Four electrons on a ring with a barrier

Four electrons (ħ = m = 1) move in the continuum on a ring of circumference 16, with −8 ≤ x ≤ 8, in the potential v(x) = 2χ[−0.25, 0.25], where χ is 1 on its interval and 0 elsewhere. They have the softened Coulomb repulsion w(r) = 1/√(r² + 1) along the chord r = (16/π)|sin(πΔx/16)|. E is the lowest singlet without flux. What does a flux Φ of half a quantum do?

Bounds, including those on w and one-electron levels, are rounded outwards (lower ones down, upper ones up). Gaps come from the printed numbers.

The lowest one-electron levels are:
Φ | orbital | free wavenumber | energy to first order in v | certified at least
0 | 1 | 0 | 0 + 0.063 | 0.015
0 | 2, 3 | ±(1/8)π | 0.077 + 0.063 ± 0.062 | 0.077, 0.143
0 | 4, 5 | ±(1/4)π | 0.308 + 0.063 ± 0.061 | 0.309, 0.405
½ | 1, 2 | ±(1/16)π | 0.019 + 0.063 ± 0.062 | 0.019, 0.063
½ | 3, 4 | ±(3/16)π | 0.173 + 0.063 ± 0.062 | 0.174, 0.257
Dropping w gives E ≥ 2 × 0.015 + 2 × 0.077 = 0.184, and w ≥ w(16/π) ≥ 0.192 for each of six pairs raises that to 1.336.

A preliminary trial state gives E ≤ 2.06. Bazley's inequality w ≥ P[P(w + c)⁻¹P]⁻¹P − c holds for any projection P and shift c > 0. If P keeps the orbital products with energy under the cutoff 2.06 + 6c, all others stay at or above 2.06, and a finite matrix gives the bound. Projected singly, the pairs in the orbitals (1,1,2,2), even or odd under exchange, would trade means for harmonic means:
pair | number | ⟨w⟩ | 1/⟨1/(w + 0.05)⟩ − 0.05
(1,1) even | 1 | 0.424 | 0.331
(1,2) odd | 3 | 0.376 − 0.137 ≈ 0.239 | 0.228
(1,2) even | 1 | 0.376 + 0.137 ≈ 0.513 | 0.412
(2,2) even | 1 | 0.410 | 0.306
First order is about 0.184 + 0.424 + 3 × 0.239 + 0.513 + 0.410 ≈ 2.248. The cutoff 2.36 keeps 323 singlets and gives 2.045. The best trial state's main configurations in the first eight orbitals have these uncertified weights.
orbitals | energy | in that matrix's lowest state | in the best trial state
(1,1,2,2) | 2 × 0.015 + 2 × 0.077 = 0.184 | 0.6312 | 0.6262
(1,2,3,4) | 0.015 + 0.077 + 0.143 + 0.309 = 0.544 | 0.0712 | 0.0718
(1,1,3,3) | 2 × 0.015 + 2 × 0.143 = 0.316 | 0.0625 | 0.0643
(1,2,2,3) | 0.015 + 2 × 0.077 + 0.143 = 0.312 | 0.0643 | 0.0634
(2,2,3,3) | 2 × 0.077 + 2 × 0.143 = 0.440 | 0.0321 | 0.0313
(1,1,2,4) | 2 × 0.015 + 0.077 + 0.309 = 0.416 | 0.0277 | 0.0278
(1,2,2,5) | 0.015 + 2 × 0.077 + 0.405 = 0.574 | 0.0156 | 0.0156
all others | – | 0.0954 | 0.0996

Rayleigh–Ritz gives upper bounds, and gaps are relative to w's effect, 1.86.
c | cutoff | states | lower | upper | gap | time
0.05 | 2.36 | 323 | 2.0453 | 2.0477 | 0.13% | 0.35 s
0.3 | 3.86 | 916 | 2.04668 | 2.04723 | 0.030% | 1.4 s
At the fixed cutoff 2.36, c = 0.0025 gives 2.0450, c = 0.025 gives 2.0451, c = 0.05 gives 2.0453 and c = 0.055 gives only the omitted states' 2.36 − 6 × 0.055 = 2.03. Altogether 2.04668 ≤ E ≤ 2.04723.

The same method encloses the other states.
state | bound without w | main orbitals and weight | lower | upper | minus E
lowest triplet at Φ = 0 | 0.250 | (1,1,2,3), 74% | 2.05426 | 2.05488 | [0.00703, 0.00820]
lowest quintet at Φ = 0 | 0.544 | (1,2,3,4), 96% | 2.176261 | 2.176326 | [0.129031, 0.129646]
lowest singlet at Φ = ½ | 0.164 | (1,1,2,2), 69% | 2.01917 | 2.01941 | [−0.02806, −0.02727]
lowest triplet at Φ = ½ | 0.275 | (1,1,2,3), 71% | 2.07927 | 2.07986 | [0.03204, 0.03318]
lowest quintet at Φ = ½ | 0.513 | (1,2,3,4), 97% | 2.147857 | 2.147943 | [0.100627, 0.101263]
The flux lowers the ground state by between 0.02727 and 0.02806. The ground state is a singlet at both fluxes.

Other repulsions give:
w | ground state at Φ = 0 | at Φ = ½ | shift
0.1/√(r² + 1) | singlet [0.39005, 0.39012] | singlet [0.36706, 0.36714] | [−0.02306, −0.02291]
0.25/√(r² + 1) | singlet [0.68466, 0.68542] | singlet [0.65929, 0.66000] | [−0.02613, −0.02466]
0.5/√(r² + 1) | singlet [1.15608, 1.15697] | singlet [1.12849, 1.12935] | [−0.02848, −0.02673]
1.5/√(r² + 1) | triplet [2.8908, 2.8922] | singlet [2.86750, 2.86824] | [−0.02470, −0.02256]